A parabolic quantum dot with Dresselhaus coupling in a magnetic field

An electron in the continuum plane has H = ½π² + 1.125r² + 1.25(σ_xπ_x − σ_yπ_y) − 0.25σ_z, with π = p + 2(−y, x) for a field B = 4, Pauli matrices σ and ħ = m = e = 1. Enclose E, the second level with J = L_z − σ_z/2 = 1/2.

Bounds, including intermediate ones, are rounded outwards (lower ones down, upper ones up). Relative gaps and percentages come from the printed numbers.

The Fock–Darwin frequencies are Ω = √(2.25 + 4) = 2.5 and Ω ± B/2 = 4.5 and 0.5. With n₊ and n₋ circular quanta, L_z = n₊ − n₋ and the energy is 2.5 + 4.5n₊ + ½n₋ − 0.25σ_z. The coupling raises n₊ while turning ↓ to ↑, with the squared element (1.25·4.5)²(n₊ + 1)/2.5 = (405/32)(n₊ + 1), and raises n₋ while turning ↑ to ↓, with (5/32)(n₋ + 1). The sector is a chain with energies aᵢ and bonds bᵢ from i to i + 1:
i | n₊, n₋, spin | aᵢ | bᵢ²
0 | 0, 0, ↓ | 2.75 | 405/32
1 | 1, 0, ↑ | 6.75 | 5/32
2 | 1, 1, ↓ | 7.75 | 25.3125
3 | 2, 1, ↑ | 11.75 | 0.3125
4 | 2, 2, ↓ | 12.75 | 37.96875
5 | 3, 2, ↑ | 16.75 | 0.46875
6 | 3, 3, ↓ | 17.75 | 50.625
7 | 4, 3, ↑ | 21.75 | 0.625

Cutting the chain gives upper bounds. For lower bounds, Cauchy–Schwarz trades each bond b of the tail for shifts −w and −b²/w of its two sites. If the tail then stays above ε, there are at most as many levels below ε as negative pivots dᵢ = aᵢ − ε − bᵢ²/dᵢ₊₁.

Keep 3 sites, with w alternating between 3.5 and 0.063 from b₂ on. Site 3 becomes 11.75 − 0.063 − 25.3125/3.5 ≥ 4.4, and site 4 becomes 12.75 − 3.5 − 0.3125/0.063 ≥ 4.2. Every two sites these rise by 1.4 and 2.5. At ε = 4.2:
  d₂ = 3.55 − 3.5 ≈ 0.0500
  d₁ = 2.55 − (5/32)/0.0500 ≈ −0.575
  d₀ = −1.45 + (405/32)/0.575 ≈ 21
With one negative pivot, E ≥ 4.2. The plain cut at ε = 7.7 has
  d₂ = 0.05
  d₁ = −0.95 − (5/32)/0.0500 ≈ −4.08
  d₀ = −4.95 + (405/32)/4.08 ≈ −1.8
With two negative pivots, E ≤ 7.7.

Keep 6 sites, with w alternating between 0.045 and 3 from b₅ on. Site 6 becomes 17.75 − 3 − 0.46875/0.045 ≥ 4.333333, and site 7 becomes 21.75 − 0.045 − 50.625/3 ≥ 4.830000. Every two sites these rise by 1.5 and 0.78. At ε = 4.307423:
  d₅ = 12.442577 − 0.045 ≈ 12.397577
  d₄ = 8.442577 − 37.96875/12.397577 ≈ 5.3799826
  d₃ = 7.442577 − 0.3125/5.3799826 ≈ 7.38449131
  d₂ = 3.442577 − 25.3125/7.38449131 ≈ 0.01478503
  d₁ = 2.442577 − (5/32)/0.01478503 ≈ −8.12554
  d₀ = −1.557423 + (405/32)/8.12554 ≈ 0.00017
With one negative pivot, E ≥ 4.307423. The plain cut at ε = 4.307462 has
  d₅ = 12.442538
  d₄ = 8.442538 − 37.96875/12.44254 ≈ 5.39101
  d₃ = 7.442538 − 0.3125/5.39101 ≈ 7.38457113
  d₂ = 3.442538 − 25.3125/7.38457113 ≈ 0.01478308
  d₁ = 2.442538 − (5/32)/0.01478308 ≈ −8.12698
  d₀ = −1.557462 + (405/32)/8.12698 ≈ −0.00015
With two negative pivots, E ≤ 4.307462.

In exact arithmetic, with gaps relative to the oscillator energy 2.5:
sites | first w | lower | upper | relative gap | seconds
2 | 0.55 | 3.9 | 8.9 | 2.0 | 0.04
3 | 3.5 | 4.2 | 7.7 | 1.4 | 0.04
4 | 0.059 | 4.307 | 4.326 | 0.0076 | 0.04
5 | 3.1 | 4.3072 | 4.3141 | 0.0028 | 0.04
6 | 0.045 | 4.307423 | 4.307462 | 1.6e-5 | 0.04
8 | 0.041 | 4.307424232 | 4.307424257 | 1.0e-8 | 0.05

The eigenstate's weights on sites 0 to 5 are about 0.0049, 9.5e-4, 0.6761, 0.3138, 0.0034 and 8.4e-4 (uncertified). They give ⟨σ_z⟩ ≈ −0.369. Second-order perturbation theory from site 1 gives 6.75 + (405/32)/4 − (5/32)/1 ≈ 9.758, which is above the best upper bound by 218% of 2.5.

The lowest level at six values of J:
J | without the coupling | lower | upper
3/2 | 7.25 | 3.82668 | 3.82669
1/2 | 2.75 | 0.66046 | 0.66047
−1/2 | 2.25 | 1.05508 | 1.05509
−3/2 | 2.75 | 1.46354 | 1.46355
−5/2 | 3.25 | 1.88141 | 1.88142
−7/2 | 3.75 | 2.30623 | 2.30624
Of these, J = 1/2 is the lowest.